Order of two Bloch levels at Γ in a hexagonal lattice with space group P3̄1m

A particle in the infinite continuum has H = −∇² + V, with

V = −0.3 C₁ − 0.2 C₂ − 0.1 C₃
C₁ = cos x + cos y + cos(x − y)
C₂ = [cos x + cos y + cos(x − y)] cos z
C₃ = cos(2x − y − z) + cos(x − 2y + z) + cos(x + y + z)

The coordinates are the phases bᵢ·r of the cell's reciprocal basis, so ∇² = ∂x² + ∂x∂y + ∂y² + 0.5∂z², with energies in units of ħ²b₁²/2m. Reciprocal vectors G = (h, j, l) have integer entries, and |G|² = h² + hj + j² + 0.5l².

At Bloch vector k = (0, 0, 0), sector A is even under (x, y, z) → (−x, −x + y, z) and (−x + y, y, −z). Sector B is even under (−x, −x + y, z), and odd under (−x + y, y, −z). Bound their lowest levels, E_A and E_B, and Δ = E_B − E_A.

Bounds are rounded outwards (lower ones down, upper ones up), and each term in a sum's upper bound is rounded up. Percentages, and bounds on Δ for this V, come from the printed numbers.

Term by term, V ≥ v = −(0.3×3 + 0.2×3 + 0.1×3) = −1.8.

Sector A has symmetrized waves of kinetic energy 0, 0.5, 1, …, of which four are needed.

function | kinetic energy t | mean square
f₁ = 1 | 0 | 1
f₂ = cos x + cos y + cos(x − y) | 1 | 3/2
f₃ = [cos x + cos y + cos(x − y)] cos z | 1.5 | 3/4
f₄ = cos(2x − y − z) + cos(x − 2y + z) + cos(x + y + z) | 3.5 | 3/2

C₁f₁ = f₂
C₂f₁ = f₃
C₃f₁ = f₄
Vf₁ = −0.3 f₂ − 0.2 f₃ − 0.1 f₄

So f₁ has energy θ = 0, and squared couplings (after normalization) w₂ = 0.3²×(3/2) = 0.135, w₃ = 0.2²×(3/4) = 0.03 and w₄ = 0.1²×(3/2) = 0.015. Orthogonal to f₁, H ≥ t + v ≥ 0.5 − 1.8 = −1.3. By the Schur complement, any E below −1.3 with Σ w/(t + v − E) ≤ θ − E is a lower bound. At E = −1.31 the sum is 0.135/0.51 + 0.03/1.01 + 0.015/3.01 ≤ 0.265 + 0.030 + 0.005 = 0.300, and θ − E = 1.31, so E_A ≥ −1.31. Temple's inequality gives nothing from f₁, since −1.3, the bound on the sector's second level, doesn't exceed θ. V averages −0.3 in f₂, so f₁ + u f₂ has energy (−0.9 u + 1.05 u²)/(1 + 1.5 u²), and u = 0.35 gives E_A ≤ −0.15.

Sector B starts at t = 0.5, 1.5, 2, …, of which five are needed.

function | t | mean square
g₁ = sin z | 0.5 | 1/2
g₂ = [cos x + cos y + cos(x − y)] sin z | 1.5 | 3/4
g₃ = sin(2x − y) − sin(x − 2y) − sin(x + y) | 3 | 3/2
g₄ = [cos x + cos y + cos(x − y)] sin 2z | 3 | 3/4
g₅ = sin(2x − y − 2z) − sin(x − 2y + 2z) − sin(x + y + 2z) | 5 | 3/2

C₁g₁ = g₂
C₂g₁ = (1/2) g₄
C₃g₁ = (1/2) g₃ − (1/2) g₅
Vg₁ = −0.3 g₂ − 0.05 g₃ − 0.1 g₄ + 0.05 g₅

Here θ = 0.5, and w₂ = 0.3²×(3/2) = 0.135, w₃ = 0.05²×3 = 0.0075, w₄ = 0.1²×(3/2) = 0.015 and w₅ = 0.05²×3 = 0.0075. E must stay below 1.5 − 1.8 = −0.3. At E = −0.45 the sum is 0.135/0.15 + 0.0225/1.65 + 0.0075/3.65 ≤ 0.900 + 0.014 + 0.003 = 0.917, and θ − E = 0.95, so E_B ≥ −0.45. Temple fails, as −0.3 ≤ θ. V averages −0.3 in g₂, so g₁ + u g₂ has energy (0.5 − 0.9 u + 1.8 u²)/(1 + 1.5 u²), and u = 0.35 gives E_B ≤ 0.35.

So far −0.3 ≤ Δ ≤ 1.66, which leaves the order open. Now let P project on a sector's n functions of least kinetic energy, listed above or not. Ritz's upper bound ignores the rest. Schur's lower bound keeps the couplings to them, but lowers V to −1.8 among them. Aronszajn's lowers W = V + 1.8 ≥ 0 to WP(PWP)⁻¹PW, and also bounds the second level, which Temple's inequality needs.

sector | n | Ritz (upper) | Schur | Aronszajn | Temple | (upper − best lower)/splitting | time
A | 1 | 0.00 | −1.31 | −1.31 | no bound | 228% | 3 ms
A | 3 | −0.16 | −0.62 | −0.53 | −1.00 | 64% | 3 ms
A | 7 | −0.241 | −0.279 | −0.275 | −0.394 | 5.9% | 3 ms
A | 16 | −0.2626 | −0.2638 | −0.2637 | −0.2742 | 0.19% | 4 ms
A | 38 | −0.2635393 | −0.2635445 | −0.2635444 | −0.2636539 | 0.00089% | 6 ms
B | 1 | 0.50 | −0.45 | −0.38 | no bound | 153% | 4 ms
B | 3 | 0.342 | 0.275 | 0.283 | 0.243 | 10% | 4 ms
B | 7 | 0.319 | 0.308 | 0.308 | 0.286 | 1.9% | 4 ms
B | 18 | 0.31197 | 0.31175 | 0.31176 | 0.31040 | 0.037% | 6 ms
B | 41 | 0.31179225 | 0.31179151 | 0.31179152 | 0.31178175 | 0.00013% | 9 ms

Hence 0.57533082 ≤ Δ ≤ 0.57533665, and A is lower. Among all the levels at this k (uncertified), E_A is band 1 and E_B is band 3.

First-order perturbation theory gives Δ = 0.5. Second order gives 0 − 0.135/1 − 0.03/1.5 − 0.015/3.5 ≈ −0.1593 for A, which is provably too high, by about 18% of |Δ|. For B it gives 0.5 − 0.135/1 − 0.0225/2.5 − 0.0075/4.5 ≈ 0.3543, which is provably too high, by about 7.4% of |Δ|.

With λV in place of V, the two unrounded second-order sums predict Δ ≈ 0.5 + 0.01362 λ².

λ | predicted | certified Δ
−1 | 0.514 | [0.510, 0.511]
0.25 | 0.501 | [0.501, 0.502]
0.5 | 0.503 | [0.508, 0.509]
1 | 0.514 | [0.575, 0.576]
2 | 0.554 | [0.881, 0.882]
4 | 0.718 | [1.45, 1.46]